The Neumann gap of a polyomino of 20 squares

· · A B · C · ·
· D E · · F · ·
· G H I J K L M
· · N · · O · ·
P Q R S · T · ·

With ∂ψ/∂n = 0 on the boundary of these 20 unit squares, the continuum −∇² has λ₁ = 0. Bound λ₂. Where is its eigenfunction steepest?

Bounds are rounded outwards (lower ones down, upper ones up). Widths come from the printed bounds.

Let m be the mean of ψ on a square. Over adjacent pairs, Σ(m − m′)² ≤ ∫|∇ψ|², and the variance within the squares is at most ∫|∇ψ|²/π². Adding the variances between and within them gives 1/λ₂ ≤ 1/a + 1/π², where a is the gap of the squares' graph Laplacian.

Dropping DG leaves a tree. Join every pair of squares by its path. By Cauchy–Schwarz, 20/a is at most the largest total length of the paths through one link.

link | smaller side | sizes | each side's summed distances to it | total length
HI | CFIJKLMOT | 9, 11 | 24, 22 | 9×11 + 11×24 + 9×22 = 561
IJ | CFJKLMOT | 8, 12 | 16, 33 | 8×12 + 12×16 + 8×33 = 552
JK | CFKLMOT | 7, 13 | 9, 45 | 7×13 + 13×9 + 7×45 = 523
HN | NPQRS | 5, 15 | 8, 42 | 5×15 + 15×8 + 5×42 = 405
NR | PQRS | 4, 16 | 4, 57 | 4×16 + 16×4 + 4×57 = 356
EH | ABDE | 4, 16 | 4, 47 | 4×16 + 16×4 + 4×47 = 316
QR | PQ | 2, 18 | 1, 74 | 2×18 + 18×1 + 2×74 = 202
AE | AB | 2, 18 | 1, 64 | 2×18 + 18×1 + 2×64 = 182
FK | CF | 2, 18 | 1, 64 | 2×18 + 18×1 + 2×64 = 182
KL | LM | 2, 18 | 1, 64 | 2×18 + 18×1 + 2×64 = 182
KO | OT | 2, 18 | 1, 64 | 2×18 + 18×1 + 2×64 = 182
PQ | P | 1, 19 | 0, 92 | 19 + 92 = 111
AB | B | 1, 19 | 0, 82 | 19 + 82 = 101
CF | C | 1, 19 | 0, 82 | 19 + 82 = 101
LM | M | 1, 19 | 0, 82 | 19 + 82 = 101
OT | T | 1, 19 | 0, 82 | 19 + 82 = 101
RS | S | 1, 19 | 0, 76 | 19 + 76 = 95
DE | D | 1, 19 | 0, 66 | 19 + 66 = 85
GH | G | 1, 19 | 0, 54 | 19 + 54 = 73

So a ≥ 20/561 and λ₂ ≥ 0.0355. The full Laplacian has the diagonal (2, 1, 1, 2, 3, 2, 2, 4, 2, 2, 4, 2, 1, 2, 2, 1, 2, 3, 1, 1). With 0.0577 taken off it, the pivots are 1.94, 0.427, 0.942, 1.94, 1.29, 0.881, 1.22, 1.57, 1.30, 1.18, 1.96, 1.43, 0.244, 0.581, 0.286, 0.942, 0.881, −2.56, 1.33, 0.00059. Only R's is negative, so a > 0.0577 and λ₂ ≥ 0.0573. From above, try a bilinear ψ with these corner values:

  ·   · −11 −12 −12  20  20   ·   ·
  · −11 −11 −11 −12  19  19   ·   ·
  · −11 −10  −7   4  15  19  21  22
  · −11 −11  −8   4  15  19  21  22
−19 −18 −15 −15 −16  19  19   ·   ·
−19 −18 −17 −16 −16  20  20   ·   ·

Summed from A to T, ∫|∇ψ|² = (4 + 4 + 6 + 4 + 60 + 64 + 4 + 60 + 796 + 726 + 96 + 24 + 6 + 204 + 64 + 6 + 34 + 16 + 4 + 6)/6 = 1094/3, ∫ψ² = (4558 + 4972 + 13692 + 4162 + 3450 + 11692 + 4162 + 2946 + 508 + 3612 + 10452 + 14412 + 16644 + 5502 + 11692 + 12324 + 10420 + 8938 + 8932 + 13692)/36 = 83381/18 and ∫ψ = −5/4. Without its mean, ψ gives λ₂ ≤ 0.0788. On triangles of diameter h, Crouzeix–Raviart elements with Liu's correction, and conforming linear ones, give these lower and upper bounds:

h | edges | lower | upper | width/upper | time
1 | 140 | 0.0631 | 0.0791 | 20% | 10 ms
1/2 | 520 | 0.0672 | 0.0738 | 8.9% | 20 ms
1/4 | 2000 | 0.0690 | 0.0717 | 3.8% | 40 ms
1/8 | 7840 | 0.0698 | 0.0709 | 1.6% | 0.3 s (also bounding λ₃ to λ₆)

As the last mesh also gives λ₃ ≥ 0.175, the level is simple. An accurate trial state spends these percentages of its kinetic energy in each square, uncertified:

 ·  · <1 <1  · <1  ·  ·
 · <1  2  ·  ·  2  ·  ·
 · <1  9 32 30  8  2 <1
 ·  · 10  ·  ·  2  ·  ·
<1  1  2 <1  · <1  ·  ·

I, J and N take 72% of it, on 15% of the area.